Critical couplings of the well sech⁴(r), from Birman–Schwinger traces

In the continuum in three dimensions, H = −∇² − g v(r) (ħ = 1, mass ½), with v(r) = sech⁴(r). Bound states with ℓ = 0 appear at couplings g₁ < g₂ < …. Bound the first two from the sums Tₙ = Σⱼ gⱼ⁻ⁿ, then repeat for ℓ = 1 and for ℓ = 2.

Bounds are rounded outwards (lower ones down, upper ones up). Percentages come from the printed numbers.

At zero energy the radial function is f, with f″ + 2f′/r = −g v f and f(0) = 1. It decays when the Jost function D(g) = f(∞) vanishes. Expanding f = Σ(−g)ⁿfₙ gives f₀ = 1 and fₙ₊₁(r) = ∫₀^r s v(s) [1 − s/r] fₙ(s) ds, and these nested integrals were enclosed with piecewise Taylor polynomials in 0.3 s. With D = Σ(−g)ⁿdₙ:

d₁ = ∫ r v dr ≈ 0.2954315
d₂ ≈ 0.01950336, d₃ ≈ 0.0005571282, d₄ ≈ 8.856122×10⁻⁶, d₅ ≈ 8.960574×10⁻⁸

Decimals are shown rounded, and later steps use unrounded values. D is the determinant Π(1 − g/gⱼ) of a positive kernel, so T₁ = d₁, T₂ = d₁T₁ − 2d₂, and so on by Newton's identities:

T₂ ≈ 0.08727974 − 0.03900672 ≈ 0.04827302
T₃ ≈ 0.01426137 − 0.005761906 + 0.001671385 ≈ 0.01017085
T₄ ≈ 0.0030047885 − 0.0009414862 + 0.0001645932 − 0.0000354245 ≈ 0.002192471
T₅ ≈ 0.0004740851

Positivity means Tₙ^(−1/n) < g₁ < Tₙ₋₁/Tₙ. By Bonferroni's inequalities, the first zero of D cut off at order n is a lower bound for odd n and an upper one for even n. A validated node count gives 4.6220818 < g₁ < 4.6220819, and brackets give each printed bound's relative error, from the middle of that interval.

n | Tₙ^(−1/n) | Tₙ₋₁/Tₙ | zero at order n
1 | 3.38 (27%) | none | 3.38 (27%)
2 | 4.551 (1.5%) | 6.13 (33%) | 5.11 (11%)
3 | 4.6154 (0.14%) | 4.75 (2.8%) | 4.596 (0.56%)
4 | 4.62132 (0.016%) | 4.639 (0.37%) | 4.6234 (0.029%)
5 | 4.621987 (0.0021%) | 4.6247 (0.057%) | 4.622041 (0.00088%)

Four traces also define a 2×2 Ritz problem, (T₁ − gT₂)(T₃ − gT₄) = (T₂ − gT₃)², or g² − 65.55579g + 282.0949 = 0. Its roots G₁ ≈ 4.6302 and G₂ ≈ 60.926 give g₁ ≤ 4.6302, 2.1 times closer than T₃/T₄, and g₂ ≤ 61.0. Taking G₂⁻⁴ ≈ 7.26×10⁻⁸ out of T₄ raises that trace's bound from 4.621325 to g₁ ≥ 4.621363, which removes 5.0% of its error. Taking G₁⁻² ≈ 0.046645 out of T₂ gives g₂ ≥ 24.7, which is 15% below the node count's g₂ ≈ 29.085.

For ℓ = 1, the kernel is [1 − (s/r)³]/3:
d₁ = ∫ r v dr/3 ≈ 0.09847715
d₂ ≈ 0.003533660, d₃ ≈ 0.00006624444, d₄ ≈ 7.643442×10⁻⁷
T₂ ≈ 0.0096977493 − 0.0070673206 ≈ 0.002630429
T₃ ≈ 0.0002590371 − 0.0003479848 + 0.0001987333 ≈ 0.0001097856
T₄ ≈ 0.0000108113771 − 9.2950415×10⁻⁶ + 6.5235637×10⁻⁶ − 3.0573769×10⁻⁶ ≈ 4.982522×10⁻⁶
Then g² − 191.6686g + 3695.324 = 0, so 21.167 ≤ g₁ ≤ 21.75 and, from T₂, 44.0 ≤ g₂ ≤ 170.

For ℓ = 2, the kernel is [1 − (s/r)⁵]/5:
d₁ = ∫ r v dr/5 ≈ 0.05908629
d₂ ≈ 0.001440263, d₃ ≈ 0.00001984256, d₄ ≈ 1.775308×10⁻⁷
T₂ ≈ 0.0034911898 − 0.0028805261 ≈ 0.0006106637
T₃ ≈ 0.00003608185 − 0.00008509980 + 0.00005952768 ≈ 0.00001050973
T₄ ≈ 6.209811×10⁻⁷ − 8.795163×10⁻⁷ + 1.1724233×10⁻⁶ − 7.101231×10⁻⁷ ≈ 2.037650×10⁻⁷
Then g² − 402.2071g + 17748.02 = 0, so 47.07 ≤ g₁ ≤ 50.5 and, from T₃, 71.5 ≤ g₂ ≤ 352.

In these two cases node counts give g₁ ≈ 21.262 and 47.799, and g₂ ≈ 58.873 and 98.460, so g₂/g₁ goes from 6.29 to 2.77 and 2.06. Bargmann's 1/T₁ now falls short of g₁ by 52% and 65%, and T₂^(−1/2) by 8.3% and 15%. These intervals don't order the second ℓ = 0 level and the first ℓ = 2 level, which the node count puts at g ≈ 29.085 and 47.799.